Choosing moments to bound the energy of a seven-site cluster with 12 bonds in the extended Hubbard model

The seven sites have one orbital each, and the 12 bonds are 1–2–3–4–5–6, 1–3, 1–4, 1–6, 2–4, 2–6, 2–7 and 3–6. The Hamiltonian is H = −t Σ hᵢⱼ + U Σ nᵢ↑nᵢ↓ + V Σ (nᵢ − 1)(nⱼ − 1), where hᵢⱼ = Σσ (c†ᵢσ cⱼσ + h.c.) hops along a bond. Here t = 1, U = 6 and V = 3 on the bonds, so energies are in units of t.

E₀ is the lowest energy of this finite lattice model with six electrons. Which of 11 families of constraints raise a lower bound on it most?

Bounds are rounded outwards (lower ones down, upper ones up), and in the table of candidates, shares between 1.5% and 2% are rounded down. Unless stated otherwise, gaps and percentages come from the printed numbers.

The one-electron levels are −3.875, −0.668, −0.229, 0, 1, 1.456 and 2.316, so six free electrons close a shell below a gap of 0.229, at a total of −9.54. With the interaction, the best determinant found, which breaks spin symmetry with |n↑ − n↓| up to 0.89, gives E₀ ≤ −7.599, and a Lanczos vector of spin 0 over 1225 determinants gives E₀ ≤ −7.927. Their difference, 0.328, serves as the correlation energy.

A ground state makes the matrix ⟨A†B⟩ positive semidefinite for A, B in any list of operators, and has ⟨A†(Σnᵢ − 6)⟩ = 0, so the least ⟨H⟩ under these conditions is a lower bound. The first list has 1, cᵢσ, nᵢ, nᵢ↑nᵢ↓, cᵢ↑cᵢ↓, the spins Sᵢ and their adjoints. Averaging over spin rotations and the four permutations of the sites that preserve H leaves 92 unknown moments, and the bound is −12.508. No state has the optimal moments found. They make site 4 empty, single and double with probabilities p₀ = 0.316, p₁ = 0.000 and p₂ = 0.684, for which Cauchy–Schwarz limits √(⟨h₁₄⟩² + ⟨h₂₄⟩² + ⟨h₃₄⟩² + ⟨h₄₅⟩²) to √(8p₁)(√p₀ + √p₂) = 0.00, yet they have √(0.785² + 0.203² + 0.785² + 0.648²) = 1.30.

At site 1 the equations of motion are
  [c₁↑, H] = −c₂↑ − c₃↑ − c₄↑ − c₆↑ + 6n₁↓c₁↑ + φc₁↑,
  [n₁↓c₁↑, H] = 6n₁↓c₁↑ + φn₁↓c₁↑ − (n₁↓c₂↑ − S⁻₁c₂↓ + c†₂↓c₁↑c₁↓) − (n₁↓c₃↑ − S⁻₁c₃↓ + c†₃↓c₁↑c₁↓) − (n₁↓c₄↑ − S⁻₁c₄↓ + c†₄↓c₁↑c₁↓) − (n₁↓c₆↑ − S⁻₁c₆↓ + c†₆↓c₁↑c₁↓),
where φ = 3(n₂ − 1) + 3(n₃ − 1) + 3(n₄ − 1) + 3(n₆ − 1) is the potential of the other sites.
They suggest some of these 11 candidates, each taken together with adjoints, spin-rotated images and i ↔ j:
- Hubbard operators: nᵢ↓cᵢ↑ on the 7 sites
- singlet pairs: cᵢ↑cⱼ↓ − cᵢ↓cⱼ↑ on the 12 bonds
- triplet pairs: cᵢ↑cⱼ↑ on the 12 bonds
- spin-dressed electrons: Sᶻᵢcⱼ↑ + S⁻ᵢcⱼ↓ on the 12 bonds
- pair-dressed holes: c†ⱼ↓cᵢ↑cᵢ↓ on the 12 bonds
- exchange operators: Sᵢ·Sⱼ on the 12 bonds
- assisted hops: Σσ (nᵢ,−σ − ½)c†ᵢσ cⱼσ on the 12 bonds
- distant spin dressings: Sᶻᵢcₖ↑ + S⁻ᵢcₖ↓ on the 8 pairs i, k two bonds apart
- distant charge dressings: nᵢcₖ↑ on the 8 pairs i, k two bonds apart
- two-site density matrices: ρ ⪰ 0 on the 12 bonds
- three-site density matrices: ρ ⪰ 0 on the 21 connected triples

Each round tries every candidate left. The table gives the share of the remaining gap that it closes, and the best is kept. A row ends when its family is kept. We stop after six rounds. Figures for sets whose bounds aren't printed use unrounded values.

candidate | round 1 | round 2 | round 3 | round 4 | round 5 | round 6
Hubbard operators | 17% | 21% | 26%
singlet pairs | 7% | 1% | 0% | 0.3% | <0.1% | 1%
triplet pairs | 3% | 6% | 0% | 0.1% | 1% | 1%
spin-dressed electrons | 1% | 5% | 17% | 23%
pair-dressed holes | 6% | 4% | 7% | 11% | 17%
exchange operators | 0% | 3% | 2% | 1.5% | 4% | 6%
assisted hops | 15% | 11% | 9% | 8% | 12% | 10%
distant spin dressings | 1% | <0.1% | 8% | 15% | 16% | 16%
distant charge dressings | 39% | 42%
two-site density matrices | 23% | 0% | 0% | 0% | 0% | 0%
three-site density matrices | 61%

round | added | moments | largest block | seconds for the kept set | E₀ ≥ | gap/correlation energy
1 | three-site density matrices | 673 | 10 | 0.6 | −9.700 | 541%
2 | distant charge dressings | 738 | 14 | 0.7 | −8.958 | 314%
3 | Hubbard operators | 761 | 19 | 0.8 | −8.687 | 232%
4 | spin-dressed electrons | 890 | 30 | 0.9 | −8.514 | 179%
5 | pair-dressed holes | 1071 | 41 | 1.5 | −8.413 | 148%
6 | distant spin dressings | 1278 | 50 | 1.7 | −8.336 | 125%

The distant spin dressings work together with the distant charge dressings: they raise the bound by under 0.001 in round 2, but by 0.083 in round 3. Once the three-site density matrices are in, the gain from two-site density matrices falls from 1.070 to under 0.001. Leaving one family out of the final set multiplies its gap by 2.4 (three-site density matrices), 2.9 (distant charge dressings), 1.67 (Hubbard operators), 1.42 (spin-dressed electrons), 1.20 (pair-dressed holes) and 1.19 (distant spin dressings).

Here are some uncertified moments of the optima found, beside the symmetry-averaged trial state's.

moment | round 1 | round 2 | round 6 | trial state
⟨n₁⟩ | 0.664 | 0.595 | 0.544 | 0.347
⟨n₂⟩ | 1.078 | 0.982 | 0.891 | 0.715
⟨n₄⟩ | 1.007 | 1.178 | 1.331 | 1.739
⟨n₅⟩ | 0.910 | 0.703 | 0.551 | 0.172
⟨n₇⟩ | 0.670 | 0.767 | 0.807 | 0.941
⟨n₁↑n₁↓⟩ | 0.036 | 0.026 | 0.043 | 0.018
⟨n₂↑n₂↓⟩ | 0.350 | 0.223 | 0.201 | 0.090
⟨n₄↑n₄↓⟩ | 0.418 | 0.421 | 0.524 | 0.746
⟨n₅↑n₅↓⟩ | 0.328 | 0.152 | 0.129 | 0.002
⟨n₇↑n₇↓⟩ | 0.043 | 0.033 | 0.041 | 0.044
⟨h₁₂⟩ | 0.501 | 0.679 | 0.665 | 0.851
⟨h₁₃⟩ | 0.871 | 0.898 | 0.886 | 0.685
⟨h₁₄⟩ | 0.636 | 0.575 | 0.537 | 0.536
⟨h₂₄⟩ | 0.487 | 0.344 | 0.349 | 0.194
⟨h₂₇⟩ | 1.211 | 1.218 | 1.091 | 1.058
⟨h₄₅⟩ | 0.845 | 0.766 | 0.655 | 0.600
⟨S₁·S₂⟩ | −0.038 | −0.089 | −0.061 | −0.067
⟨S₁·S₃⟩ | −0.317 | −0.262 | −0.158 | −0.049
⟨S₁·S₄⟩ | −0.032 | −0.033 | −0.032 | −0.023
⟨S₂·S₄⟩ | −0.010 | −0.014 | −0.011 | 0.011
⟨S₂·S₇⟩ | −0.218 | −0.305 | −0.241 | −0.294
⟨S₄·S₅⟩ | −0.060 | −0.086 | −0.048 | −0.026

With the multipliers checked in interval arithmetic, the families kept give −8.336 ≤ E₀ ≤ −7.927. For other values of V, here is the bracket with the first list and Hubbard operators, and the share of it that one more family closes.

V | 0 | 0.75 | 1.5 | 6
E₀ ≤ | −5.218 | −5.439 | −5.729 | −21.741
E₀ ≥ | −6.693 | −7.383 | −8.138 | −26.249
singlet pairs | 7% | 7% | 5% | 2%
triplet pairs | 0% | 0% | 0% | 1%
spin-dressed electrons | 70% | 52% | 35% | 4%
pair-dressed holes | 5% | 4% | 3% | 9%
exchange operators | 0% | 0% | 0% | 0%
assisted hops | 17% | 24% | 19% | 10%
distant spin dressings | 27% | 19% | 11% | 2%
distant charge dressings | 10% | 31% | 43% | 64%
two-site density matrices | 28% | 36% | 33% | 27%
three-site density matrices | 62% | 68% | 68% | 82%